Ground-state bootstrap of a soft mode with two components

On the whole of ℝ², with ħ = 1, H = ½(p_x² + p_y²) + V and
  V = 2(x² + y²) − 0.5(x² + y²)² − x²y² + 0.1(x² + y²)³ + 0.5(x³ − 3xy²) − 0.5x².
Bound the ground energy E₀ on both sides.

Bounds, including derived ones, are rounded outwards (lower ones down, upper ones up). Widths and growth factors come from the printed numbers, and keep two significant digits.

Expanded, V = 0.1x⁶ + 0.3x⁴y² + 0.3x²y⁴ + 0.1y⁶ − 0.5x⁴ − 2x²y² − 0.5y⁴ + 0.5x³ − 1.5xy² + 1.5x² + 2y². The ground state is invariant under y → −y. The partial derivatives of V are
  V_x = 0.6x⁵ + 1.2x³y² + 0.6xy⁴ − 2x³ − 4xy² + 1.5x² − 1.5y² + 3x
  V_y = 0.6x⁴y + 1.2x²y³ + 0.6y⁵ − 4x²y − 2y³ − 3xy + 4y
Stationarity, ⟨[H, O]⟩ = 0, gives
  O = xp_x: ⟨p_x²⟩ = 0.6⟨x⁶⟩ + 1.2⟨x⁴y²⟩ + 0.6⟨x²y⁴⟩ − 2⟨x⁴⟩ − 4⟨x²y²⟩ + 1.5⟨x³⟩ − 1.5⟨xy²⟩ + 3⟨x²⟩
  O = yp_y: ⟨p_y²⟩ = 0.6⟨x⁴y²⟩ + 1.2⟨x²y⁴⟩ + 0.6⟨y⁶⟩ − 4⟨x²y²⟩ − 2⟨y⁴⟩ − 3⟨xy²⟩ + 4⟨y²⟩
  O = p_x: 0.6⟨x⁵⟩ + 1.2⟨x³y²⟩ + 0.6⟨xy⁴⟩ − 2⟨x³⟩ − 4⟨xy²⟩ + 1.5⟨x²⟩ − 1.5⟨y²⟩ + 3⟨x⟩ = 0
So E₀ = ⟨ε⟩, with ε = 0.4x⁶ + 1.2x⁴y² + 1.2x²y⁴ + 0.4y⁶ − 1.5x⁴ − 6x²y² − 1.5y⁴ + 1.25x³ − 3.75xy² + 3x² + 4y².

Every state has ⟨O†O⟩ ≥ 0, and the ground state also has ⟨O†[H, O]⟩ ≥ 0, as O cannot lower its energy. For O = ∂_x + W, with a polynomial W, these are ⟨P⟩ ≥ 0 and ⟨N⟩ ≥ 0, where
  P = xV_x + W² − W_x, N = ½V_xx − 2WV_x + 0.5|∇W|², and likewise in the other variables.

From below:
  O = ∂_x − 0.3 + 0.7x + 0.4x² − 0.6y² + 0.2x³: P₁ = 0.64x⁶ + 1.2x⁴y² + 0.6x²y⁴ + 0.16x⁵ − 0.24x³y² − 1.56x⁴ − 4.48x²y² + 0.36y⁴ + 1.94x³ − 2.34xy² + 2.65x² + 0.36y² − 1.22x − 0.61
  O = ∂_y − 0.5xy + 0.1x²y + 0.3y³: P₂ = 0.61x⁴y² + 1.26x²y⁴ + 0.69y⁶ − 0.1x³y² − 0.3xy⁴ − 3.75x²y² − 2y⁴ − 3xy² − 0.1x² + 3.1y² + 0.5x
  ε − 0.5P₁ − 0.5P₂ = 0.08x⁶ + 0.295x⁴y² + 0.27x²y⁴ + 0.055y⁶ − 0.08x⁵ + 0.17x³y² + 0.15xy⁴ − 0.72x⁴ − 1.885x²y² − 0.68y⁴ + 0.28x³ − 1.08xy² + 1.725x² + 2.27y² + 0.36x + 0.305
This equals −0.1 + Σ vᵀGv, where the positive pivots of G's Gaussian elimination show that it is a sum of squares:
  v = (xy², x³, y², x², x, 1), G = [0.1022, 0.076, 0.0338, −0.0164, −0.392, −0.0832; 0.076, 0.08, 0.0355, −0.04, −0.383, −0.0215; 0.0338, 0.0355, 0.032, −0.00915, −0.1738, −0.055; −0.0164, −0.04, −0.00915, 0.046, 0.1615, −0.0776; −0.392, −0.383, −0.1738, 0.1615, 1.8802, 0.18; −0.0832, −0.0215, −0.055, −0.0776, 0.18, 0.405], pivots ≈ 0.10, 0.023, 0.016, 0.0060, 0.0092, 0.046
  v = (y³, x²y, xy, y), G = [0.055, 0.0839, 0.0412, −0.356; 0.0839, 0.143, 0.0659, −0.568; 0.0412, 0.0659, 0.0533, −0.283; −0.356, −0.568, −0.283, 2.38], pivots ≈ 0.055, 0.015, 0.022, 0.028
Hence E₀ ≥ −0.1.

From above:
  O = ∂_x + 2.7x + 0.1y²: N₃ = −0.12x⁵y² − 0.24x³y⁴ − 0.12xy⁶ − 3.24x⁶ − 6.48x⁴y² − 3.24x²y⁴ + 0.4x³y² + 0.8xy⁴ + 12.3x⁴ + 23.1x²y² + 0.6y⁴ − 8.1x³ + 7.5xy² − 19.2x² − 1.98y² + 1.5x + 5.145
  O = ∂_y + 2.5y − 0.1xy: N₄ = 0.12x⁵y² + 0.24x³y⁴ + 0.12xy⁶ − 3x⁴y² − 6x²y⁴ − 3y⁶ − 0.8x³y² − 0.4xy⁴ + 0.3x⁴ + 21.2x²y² + 11.5y⁴ + 15.8xy² − 1.995x² − 22.995y² − 1.75x + 5.125
  −ε − 0.17N₃ − 0.17N₄ − 0.15V_x = 0.1508x⁶ + 0.4116x⁴y² + 0.3708x²y⁴ + 0.11y⁶ − 0.09x⁵ − 0.112x³y² − 0.158xy⁴ − 0.642x⁴ − 1.531x²y² − 0.557y⁴ + 0.427x³ + 0.389xy² + 0.37815x² + 0.47075y² − 0.4075x − 1.7459
This equals −3.35 + Σ vᵀGv:
  v = (xy², x³, y², x², x, 1), G = [0.146, 0.1047, −0.079, −0.04429, −0.3762, 0.1402; 0.1047, 0.1508, −0.01171, −0.045, −0.4186, 0.0725; −0.079, −0.01171, 0.2284, 0.1091, 0.0543, −0.520625; −0.04429, −0.045, 0.1091, 0.1952, 0.141, −0.4646; −0.3762, −0.4186, 0.0543, 0.141, 1.30735, −0.20375; 0.1402, 0.0725, −0.520625, −0.4646, −0.20375, 1.6041], pivots ≈ 0.15, 0.076, 0.16, 0.13, 0.011, 0.048
  v = (y³, x²y, y), G = [0.11, 0.1124, −0.3927; 0.1124, 0.2022, −0.4984; −0.3927, −0.4984, 1.512], pivots ≈ 0.11, 0.087, 0.0020
Hence E₀ ≤ 3.35.

Give weight 1 to x and y and weight 3 to each momentum. Both conditions, for all O up to a total weight, and stationarity, for products of two such O, form a semidefinite program in the moments. Its least and greatest ⟨H⟩ bound E₀, and its duals are checked exactly. The width between the bounds is relative to the zero-point energy, E₀ − min V ≈ 3.33.

constraints | free moments | lower | upper | width | seconds
⟨V⟩ with position moments only | 15 | −2.0172 | none | — | 0.02
weight 3, without ⟨O†[H, O]⟩ ≥ 0 | 14 | 0.26 | none | — | 0.03
weight 3 (12 operators) | 19 | 0.26 | 2.49 | 0.67 | 0.05
weight 4 (21 operators) | 34 | 0.99 | 1.76 | 0.23 | 0.1
weight 5 (33 operators) | 52 | 1.247 | 1.60 | 0.11 | 0.3
weight 6 (51 operators) | 70 | 1.3134 | 1.55 | 0.071 | 1
weight 7 (75 operators) | 97 | 1.31541 | 1.3234 | 0.0024 | 3
weight 8 (105 operators) | 130 | 1.3155418 | 1.31622 | 2.0×10⁻⁴ | 10
weight 9 (145 operators) | 161 | 1.31554773 | 1.3155504 | 8.0×10⁻⁷ | 41
weight 10 (195 operators) | 205 | 1.31554791 | 1.31554795 | 1.2×10⁻⁸ | 130

Trial states give E₀ ≤ 1.48 (Hartree product) and E₀ ≤ 1.31554803 (44 oscillator states a variable). The bootstrap's upper bound passes the first at weight 7.

With constraints left out at weight 7, each bound's distance from the opposite end of the best interval, [1.31554791, 1.31554795], grows by the factor in brackets:

restriction | lower | upper
no product of two momenta | 1.3134 (×16) | 1.53 (×27)
no O above weight 3 mixes variables | 1.253 (×450) | 1.69 (×48)
⟨O†O⟩ only without momenta | 1.304 (×84) | 1.43 (×15)
⟨O†[H, O]⟩ ≥ 0 only to weight 6, stationarity kept | 1.31526 (×2.1) | 1.408 (×12)
⟨O†O⟩ only to weight 6 | 1.31481 (×5.3) | 1.376 (×7.7)

The same constraints bound other means. The further columns are uncertified.

mean of | certified at weight 7 | a loose optimum at weight 3, without ⟨O†[H, O]⟩ ≥ 0 | Hartree product state
x | [0.299, 0.320] | 0.64 | −0.19
x² | [0.735, 0.751] | 1.12 | 0.58
y² | [0.808, 0.837] | 1.45 | 0.32
x²y² | [0.858, 0.902] | 2.52 | 0.18
x⁴ | [1.243, 1.277] | 2.38 | 0.98
p_x² | [0.712, 0.731] | 0.92 | 0.52

The covariance of x² and y² is in [0.229, 0.309], so they are correlated. The variance of x is at least 0.632, so the dipole sum rule makes its polarizability at least 4 × 0.632² ≥ 1.597. The harmonic approximation min V + ½Σω, with min V ≈ −2.017 and ω ≈ 4.12, 4.68, gives 2.383, which is provably too high.